Binary alloy on the lattice of corner-sharing octahedra, with V₁, W₁ and W₂

The infinite lattice of corner-sharing octahedra consists of the integer points (x, y, z) with exactly one odd coordinate, with metric R² = x² + y² + z². Each site has an occupation n = 0 or 1, and H = Σ V nᵢnⱼ + Σ W nᵢnⱼnₖ, counting each pair once, with couplings labelled by symmetry class. A solute atom has n = 1, and a host atom n = 0. W₁ acts on every image of the equilateral triangle (1,0,0), (0,1,0), (0,0,1) (8/3 per site). W₂ acts on every image of the right triangle (−1,0,0), (1,0,0), (0,1,0) (4 per site).

class | R² | example | pairs per site
1 | 2 | (1,0,0) to (0,1,0) | 4

Bound the least energy per site E₀ at each concentration θ from 0 to 1, for (V₁, W₁, W₂) = (12, 6, −1), (5, 2, 1), (5, −2, 2) and (4, −1, −2).

With spatial averages θ = ⟨n⟩, P = ⟨nᵢnⱼ⟩ and T = ⟨nᵢnⱼnₖ⟩, the energy per site is E = 4V₁P₁ + (8/3)W₁T₁ + 4W₂T₂. An inequality that holds in every state of a small cluster can be averaged over all the cluster's symmetry images. That makes it a linear constraint on these moments in any configuration, periodic or not. Below, a, b, c, … are the values on a cluster's sites, in order, and brackets give the classes of their pairs. Coexisting domains of two structures attain the chord between their points (θ, E). Kanamori's method proves a chord to be E₀ by writing E minus the chord as a sum of nonnegative terms.

For (12, 6, −1), E = 48P₁ + 16T₁ − 4T₂. A search of periodic cells suggests these structures, with moments (θ, P₁, T₁, T₂):
I: the pure host; (0, 0, 0, 0); E = 0
II: solute atoms only where y ≡ 1 mod 2 (3-site cell, space group P4/mmm); (1/3, 0, 0, 0); E = 0
III: host atoms only where z ≡ 1 mod 2 (3-site cell, space group P4/mmm); (2/3, 1/3, 0, 1/3); E = 44/3
IV: the pure solute; (1, 1, 1, 1); E = 60

On the right triangle a (−1,0,0), b (1,0,0), c (0,1,0) [ac, bc in class 1; abc in T₂], ⟨ac(1−b) + bc(1−a)⟩ = 2P₁ − 2T₂, so L₁ = P₁ − T₂ ≥ 0.
Chord I–II is exact, as E = 4L₁ + 44P₁ + 16T₁ ≥ 0.
On the equilateral triangle a (1,0,0), b (0,1,0), c (0,0,1) [all pairs in class 1], the integer N = a+b+c has ⟨N⟩ = 3θ and ⟨N²⟩ = 3θ + 6P₁, so (N−1)(N−2) ≥ 0 gives L₂ = 1 − 3θ + 3P₁ ≥ 0.
Chord II–III is exact, as E − (44θ − 44/3) = 4L₁ + (44/3)L₂ + 16T₁ ≥ 0.
On (1,0,0), (0,1,0) [in class 1], L₃ = ⟨(1−a)(1−b)⟩ = 1 − 2θ + P₁ ≥ 0.
On (1,0,0), (0,1,0), (0,0,1) [all pairs in class 1; abc in T₁], ⟨a(1−b)(1−c) + b(1−a)(1−c) + c(1−a)(1−b)⟩ = 3θ − 6P₁ + 3T₁, so L₄ = θ − 2P₁ + T₁ ≥ 0.
Chord III–IV is exact, as E − (136θ − 76) = 4L₁ + 76L₃ + 16L₄ ≥ 0.

The formation energies E − 60θ are −20 (II) and −76/3 (III). A linear program at fixed θ also bounds E₀, starting from the range that the one-site moment leaves each term alone (Fréchet's inequalities). The table gives its bound at the θ of II and III as larger clusters are admitted, and the worst gap there, relative to the 92/9 by which III beats a random arrangement with the same θ, which has E = 224/9.

θ | 1/3 | 2/3 | gap
each term alone (Fréchet) | −4/3 | 40/3 | 13%
plus L on ≤ 3 sites | 0 | 44/3 | 0

For (5, 2, 1), E = 20P₁ + (16/3)T₁ + 4T₂. The candidates are:
I: θ = 0, E = 0
II: θ = 1/3, E = 0
V: solute atoms only at (1,0,0), (0,1,0), (1,0,2), with periods (2,2,0), (2,0,2), (0,2,2) (6-site cell, space group Fmmm); (1/2, 1/6, 0, 1/12); E = 11/3
III: θ = 2/3, E = 8
VI: host atoms only at (0,1,0), with periods (2,2,0), (2,0,2), (0,2,2) (6-site cell, space group I4/mmm); (5/6, 2/3, 1/2, 1/2); E = 18
IV: θ = 1, E = 88/3

Chord I–II is exact, as E = 20P₁ + (16/3)T₁ + 4T₂ ≥ 0.
On a (0,−1,0), b (−1,0,0), c (1,0,0), d (0,1,0), e (0,0,1), add these lines, whose means follow the arrows:
  −(a + b + c + d) − 2e → −6θ
  ae + be + ce + de → 4P₁
  abc + abd + acd + bcd → 4T₂
Over 2⁵ states the least sum is −2, so L₅ = 1 − 3θ + 2P₁ + 2T₂ ≥ 0.
Chord II–V is exact, as E − (22θ − 22/3) = (16/3)L₂ + 2L₅ + (16/3)T₁ ≥ 0.
On the sites of L₄, L₆ = ⟨(1−a)(1−b)(1−c)⟩ = 1 − 3θ + 3P₁ − T₁ ≥ 0.
On the sites of L₅, add:
  e → θ
  −(ae + be + ce + de) → −4P₁
  abe + ace + bde + cde → 4T₁
  ade + bce → 2T₂
Over 2⁵ states the least sum is 0, so L₇ = θ − 4P₁ + 4T₁ + 2T₂ ≥ 0.
Chord V–III is exact, as E − (26θ − 28/3) = (20/3)L₂ + (8/3)L₆ + 2L₇ ≥ 0.
On the regular octahedron a (0,0,−1), b (0,−1,0), c (−1,0,0), d (1,0,0), e (0,1,0), f (0,0,1), add:
  8(a + b + c + d + e + f) → 48θ
  −10(ab + ac + ad + ae + bc + bd + bf + ce + cf + de + df + ef) → −120P₁
  7(abc + abd + ace + ade + bcf + bdf + cef + def) → 56T₁
  2(abe + abf + acd + acf + adf + aef + bcd + bce + bde + bef + cde + cdf) → 24T₂
Over 2⁶ states the least sum is 0, so L₈ = 6θ − 15P₁ + 7T₁ + 3T₂ ≥ 0.
Chord III–VI is exact, as E − (60θ − 32) = 28L₃ + 4L₆ + (4/3)L₈ ≥ 0.
On the sites of L₁, L₉ = ⟨c(1−a)(1−b)⟩ = θ − 2P₁ + T₂ ≥ 0.
Chord VI–IV is exact, as E − (68θ − 116/3) = (116/3)L₃ + (16/3)L₄ + 4L₉ ≥ 0.
The formation energies E − (88/3)θ are −88/9 (II), −11 (V), −104/9 (III) and −58/9 (VI). At θ = 2/3 the linear program's bound, with Fréchet's inequalities always kept, drops from 8 to 70/9 without L₆. No other single L matters there.

For (5, −2, 2), E = 20P₁ − (16/3)T₁ + 8T₂. The candidates are:
I: θ = 0, E = 0
II: θ = 1/3, E = 0
V: θ = 1/2, E = 4
VII: host atoms only at (1,0,0), (0,0,1), with periods (2,2,0), (2,0,2), (0,2,2) (6-site cell, space group Imma); (2/3, 5/12, 1/4, 1/6); E = 25/3
VI: θ = 5/6, E = 44/3
IV: θ = 1, E = 68/3

On the sites of L₄, ⟨ab(1−c) + ac(1−b) + bc(1−a)⟩ = 3P₁ − 3T₁, so L₁₀ = P₁ − T₁ ≥ 0.
Chord I–II is exact, as E = (16/3)L₁₀ + (44/3)P₁ + 8T₂ ≥ 0.
On the sites of L₈, add:
  −5(a + b + c + d + e + f) → −30θ
  2(ab + ac + ad + ae + bc + bd + bf + ce + cf + de + df + ef) → 24P₁
  −(abc + abd + ace + ade + bcf + bdf + cef + def) → −8T₁
  abe + abf + acd + acf + adf + aef + bcd + bce + bde + bef + cde + cdf → 12T₂
Over 2⁶ states the least sum is −10, so L₁₁ = 5 − 15θ + 12P₁ − 4T₁ + 6T₂ ≥ 0.
Chord II–V is exact, as E − (24θ − 8) = (4/3)L₂ + (4/3)L₁₁ ≥ 0.
On the sites of L₈, add:
  −3(a + b + c + d + e + f) → −18θ
  abc + abd + ace + ade + bcf + bdf + cef + def → 8T₁
  abe + abf + acd + acf + adf + aef + bcd + bce + bde + bef + cde + cdf → 12T₂
Over 2⁶ states the least sum is −8, so L₁₂ = 4 − 9θ + 4T₁ + 6T₂ ≥ 0.
Chord V–VII is exact, as E − (26θ − 9) = (8/3)L₆ + L₁₁ + (1/3)L₁₂ ≥ 0.
Chord VII–VI is exact, as E − (38θ − 17) = 17L₆ + (5/3)L₈ + 3L₉ ≥ 0.
Chord VI–IV is exact, as E − (48θ − 76/3) = 20L₃ + (16/3)L₆ + 8L₉ ≥ 0.
The formation energies E − (68/3)θ are −68/9 (II), −22/3 (V), −61/9 (VII) and −38/9 (VI).

For (4, −1, −2), E = 16P₁ − (8/3)T₁ − 8T₂. The candidates are:
I: θ = 0, E = 0
II: θ = 1/3, E = 0
IV: θ = 1, E = 16/3

Chord I–II is exact, as E = 8L₁ + (8/3)L₁₀ + (16/3)P₁ ≥ 0.
Chord II–IV is exact, as E − (8θ − 8/3) = 8L₁ + (8/3)L₆ ≥ 0.
At θ = 1/3 the linear program's bound drops from 0 to −8/3 without L₁. No other single L matters there.

The searches whose results were kept took 1 s.